Building Bazley's bound for ¹A₁, ³B₂ and ¹B₂ in two electrons on charges 3/2, 3/2, 3/2 and 1/2 (centred triangle, R = 1.5 bohr)

Two electrons move in the continuum around fixed point charges: X(2), X(3) and X(4) form an equilateral triangle, at a distance R from X(1) at its centre, where R = 1.5. In atomic units Ĥ = h₁ + h₂ + 1/r₁₂, with h = −∇²/2 − (3/2)/r_X(1) − (3/2)/r_X(2) − (3/2)/r_X(3) − (1/2)/r_X(4). Energies omit the Coulomb energy among the centres, (3/4)/1.5 + 2·(9/4)/1.5 + 2·(3/4)/2.598 + (9/4)/2.598 ≈ 4.943. The point group is C2v, with X(1) at (0, 0, 0.30), X(2) at (0, 1.30, −0.45), X(3) at (0, −1.30, −0.45) and X(4) at (0, 0, 1.80). In each of the sectors ¹A₁ (totally symmetric), ³B₂ (transforming like y) and ¹B₂, the levels are E₀ ≤ E₁ ≤ …, with each multiplet counted once. Which configurations carry the lower bound on E₀?

Bounds are rounded outwards (lower ones down, upper ones up). Gaps and percentages come from the printed numbers.

The states of h below −0.562 are counted by the eigenvalues above 1 of its Birman–Schwinger kernel. Expanding that in 1540 Sturmians, with a bound on the rest, shows that eigenvalue number 31 is at most 0.982, so there are only 30: 13×a₁ + 7×b₂ + 7×b₁ + 3×a₂. Gaussian orbitals |i⟩ approximate those, and 3×b₂ + 6×a₁ + a₂ + 2×b₁ more, marked °, allow for correlation. Bounds on their residuals prove h ≥ Σ eᵢ|i⟩⟨i| − 0.562(1 − P), where P projects on all 42. These are the main ones used below, with their radius about the centre of charge, their mean inverse distance from each kind of centre (which shows where they sit) and their e:

orbital | √⟨r²⟩ | ⟨1/r_X(1)⟩ | ⟨1/r_X(2)⟩ | ⟨1/r_X(4)⟩ | e
1a₁ | 1.09 | 1.45 | 0.79 | 0.56 | −3.537
1b₂ | 1.59 | 0.70 | 1.06 | 0.41 | −2.744
2a₁ | 1.63 | 0.97 | 0.82 | 0.59 | −2.329
1b₁ | 1.85 | 0.68 | 0.53 | 0.45 | −1.845
3a₁ | 2.1 | 0.74 | 0.55 | 0.63 | −1.760
4a₁ | 2.4 | 0.50 | 0.52 | 0.44 | −1.463
2b₂ | 2.4 | 0.54 | 0.51 | 0.50 | −1.390
3b₂ | 3.3 | 0.39 | 0.43 | 0.29 | −1.181
7a₁ | 4.0 | 0.38 | 0.32 | 0.36 | −0.941
7b₂ | 5.7 | 0.24 | 0.25 | 0.20 | −0.683
15a₁° | 3.2 | 0.59 | 0.69 | 0.43 | −0.395
10b₂° | 3.4 | 0.60 | 0.68 | 0.36 | −0.241

Without repulsion a configuration has its bare energy, the sum of its e. A state with an electron outside P is only known to lie above −3.537 − 0.562 = −4.099, a ceiling on every bound from these orbitals. Bazley's projection restores part of the repulsion: by Cauchy–Schwarz, 1/r₁₂ is at least the operator that is (Q r₁₂ Q)⁻¹ on a set Q of configurations and 0 elsewhere, so that replacement lowers every level. A bound is set either by an eigenvalue of the matrix inside Q or by something left outside. Q starts from the lowest configuration. Each later step adds the lowest one outside if that holds the bound down, and otherwise the one that gains most at that step. The first few give a certificate: with their bare energies D on a diagonal and a rounded matrix M ≥ Q r₁₂ Q, completing squares in D + M⁻¹ − x leaves as many negative ones as there are eigenvalues below x. That is done with the exact M⁻¹ and shown rounded, without terms under 0.0005, and rounding M and x can leave it a little below the table's row for the same configurations. The conclusions use each table's last row, and not these short certificates.

¹A₁ has 19·20/2 (a₁⊗a₁) + 10·11/2 (b₂⊗b₂) + 9·10/2 (b₁⊗b₁) + 4·5/2 (a₂⊗a₂) = 300 configurations. From above, 256 correlated Gaussians give −6.2278, which leaves 0.8462 to recover from bare (1a₁)².

added to Q | its bare energy | bound set by | E₀ ≥ | recovered
(1a₁)² | −3.537 − 3.537 = −7.074 | Q's matrix | −6.359 | 84.5%
1a₁ 3a₁ | −3.537 − 1.760 = −5.297 | Q's matrix | −6.340 | 86.7%
(1b₂)² | −2.744 − 2.744 = −5.488 | Q's matrix | −6.328 | 88.2%
(2a₁)² | −2.329 − 2.329 = −4.658 | Q's matrix | −6.320 | 89.1%
1a₁ 2a₁ | −3.537 − 2.329 = −5.866 | Q's matrix | −6.312 | 90.0%
1a₁ 4a₁ | −3.537 − 1.463 = −5.000 | Q's matrix | −6.309 | 90.4%
(1b₁)² | −1.845 − 1.845 = −3.690 | Q's matrix | −6.306 | 90.8%
all 300 |  | Q's matrix | −6.263 | 95.8%

For the first three, with x = −6.329:

rows of M | rows of M⁻¹, to four decimals | diagonal of D + M⁻¹ − x
1.399  −0.328  0.303 | 0.7611  0.1043  −0.1008 | 0.0161
−0.328  2.093  −0.311 | 0.1043  0.5036  0.0636 | 1.5356
0.303  −0.311  1.966 | −0.1008  0.0636  0.5342 | 1.3752

The quadratic form is about 1.536(v₂ + 0.068v₁ + 0.041v₃)² + 1.373(v₃ − 0.077v₁)² + 0.0009v₁². Outside Q nothing is below 1a₁ 2a₁ at −5.866, so E₀ ≥ −6.329, against the table's −6.328.

³B₂ has 19·10 (a₁⊗b₂) + 9·4 (b₁⊗a₂) = 226 configurations. From above, 256 correlated Gaussians give −5.7514, which leaves 0.5296 to recover from bare 1a₁ 1b₂.

added to Q | its bare energy | bound set by | E₀ ≥ | recovered
1a₁ 1b₂ | −3.537 − 2.744 = −6.281 | Q's matrix | −5.803 | 90.3%
1b₂ 3a₁ | −2.744 − 1.760 = −4.504 | Q's matrix | −5.791 | 92.5%
1b₂ 2a₁ | −2.744 − 2.329 = −5.073 | Q's matrix | −5.785 | 93.7%
1a₁ 3b₂ | −3.537 − 1.181 = −4.718 | Q's matrix | −5.781 | 94.4%
1a₁ 10b₂° | −3.537 − 0.241 = −3.778 | Q's matrix | −5.779 | 94.8%
1a₁ 7b₂ | −3.537 − 0.683 = −4.220 | Q's matrix | −5.777 | 95.2%
1b₂ 7a₁ | −2.744 − 0.941 = −3.685 | Q's matrix | −5.775 | 95.5%
all 226 |  | Q's matrix | −5.761 | 98.2%

For the first three, with x = −5.788:

rows of M | rows of M⁻¹, to four decimals | diagonal of D + M⁻¹ − x
2.10  −0.42  −0.32 | 0.5006  0.0750  0.0618 | 0.0076
−0.42  2.68  0.15 | 0.0750  0.3857  −0.0140 | 1.6697
−0.32  0.15  2.41 | 0.0618  −0.0140  0.4240 | 1.1390

The quadratic form is about 1.670(v₂ + 0.045v₁ − 0.008v₃)² + 1.139(v₃ + 0.055v₁)² + 0.0008v₁². Outside Q nothing is below 1a₁ 2b₂ at −4.927, so E₀ ≥ −5.788, against the table's −5.785.

¹B₂ has 19·10 (a₁⊗b₂) + 9·4 (b₁⊗a₂) = 226 configurations. From above, 256 correlated Gaussians give −5.4930, which leaves 0.7880 to recover from bare 1a₁ 1b₂.

added to Q | its bare energy | bound set by | E₀ ≥ | recovered
1a₁ 1b₂ | −3.537 − 2.744 = −6.281 | Q's matrix | −5.608 | 85.4%
1a₁ 3b₂ | −3.537 − 1.181 = −4.718 | Q's matrix | −5.593 | 87.3%
1b₂ 2a₁ | −2.744 − 2.329 = −5.073 | Q's matrix | −5.583 | 88.6%
1a₁ 10b₂° | −3.537 − 0.241 = −3.778 | Q's matrix | −5.575 | 89.6%
1a₁ 7b₂ | −3.537 − 0.683 = −4.220 | Q's matrix | −5.566 | 90.7%
1b₂ 4a₁ | −2.744 − 1.463 = −4.207 | Q's matrix | −5.558 | 91.8%
1b₂ 15a₁° | −2.744 − 0.395 = −3.139 | Q's matrix | −5.555 | 92.1%
all 226 |  | Q's matrix | −5.527 | 95.7%

For the first three, with x = −5.584:

rows of M | rows of M⁻¹, to four decimals | diagonal of D + M⁻¹ − x
1.485  −0.368  −0.293 | 0.7149  0.0762  0.1148 | 0.0179
−0.368  3.245  0.138 | 0.0762  0.3173  −0.0124 | 1.1833
−0.293  0.138  1.733 | 0.1148  −0.0124  0.5974 | 1.1084

The quadratic form is about 1.183(v₂ + 0.064v₁ − 0.010v₃)² + 1.108(v₃ + 0.104v₁)² + 0.0010v₁². Outside Q nothing is below 1a₁ 2b₂ at −4.927, so E₀ ≥ −5.584, against the table's −5.583.

Taking out of the full Q every configuration with an orbital of one symmetry lowers the bounds by:

orbitals | ¹A₁ | ³B₂ | ¹B₂
a₁ | 0.811 (to bare (1a₁)²) | 0.520 (to bare 1a₁ 1b₂) | 0.754 (to bare 1a₁ 1b₂)
b₂ | 0.024 | 0.520 (to bare 1a₁ 1b₂) | 0.754 (to bare 1a₁ 1b₂)
b₁ | 0.008 | 0.002 | 0.005
a₂ | 0.001 | 0.002 | 0.005

The full bounds took 34 s. In the vector that attains each (uncertified), the slack comes from the projected repulsion and from replacing h by e. Those two parts reach from the unrounded bound up to that vector's own true energy, and so need not add up to the gap to the Gaussians' upper bound. That gap is also given relative to the ionization energy (the ion's ground energy, from a separate trial function, less this level's upper bound: −3.534 + 6.227 = 2.693 for ¹A₁, −3.534 + 5.751 = 2.217 for ³B₂, −3.534 + 5.493 = 1.959 for ¹B₂).

sector | leading weights | true − projected repulsion | ⟨h₁ + h₂⟩ − bare | gap
¹A₁ | (1a₁)² 0.959, 1a₁ 2a₁ 0.014, (1b₂)² 0.010 | 0.7777 − 0.7422 = 0.0355 | 0.0065 | 0.0352 (1.3%)
³B₂ | 1a₁ 1b₂ 0.989, 1b₂ 2a₁ 0.0044, 1b₂ 3a₁ 0.0032 | 0.5065 − 0.5025 = 0.0040 | 0.0057 | 0.0096 (0.43%)
¹B₂ | 1a₁ 1b₂ 0.964, 1b₂ 2a₁ 0.016, 1a₁ 3b₂ 0.010 | 0.7306 − 0.6982 = 0.0324 | 0.0072 | 0.0340 (1.7%)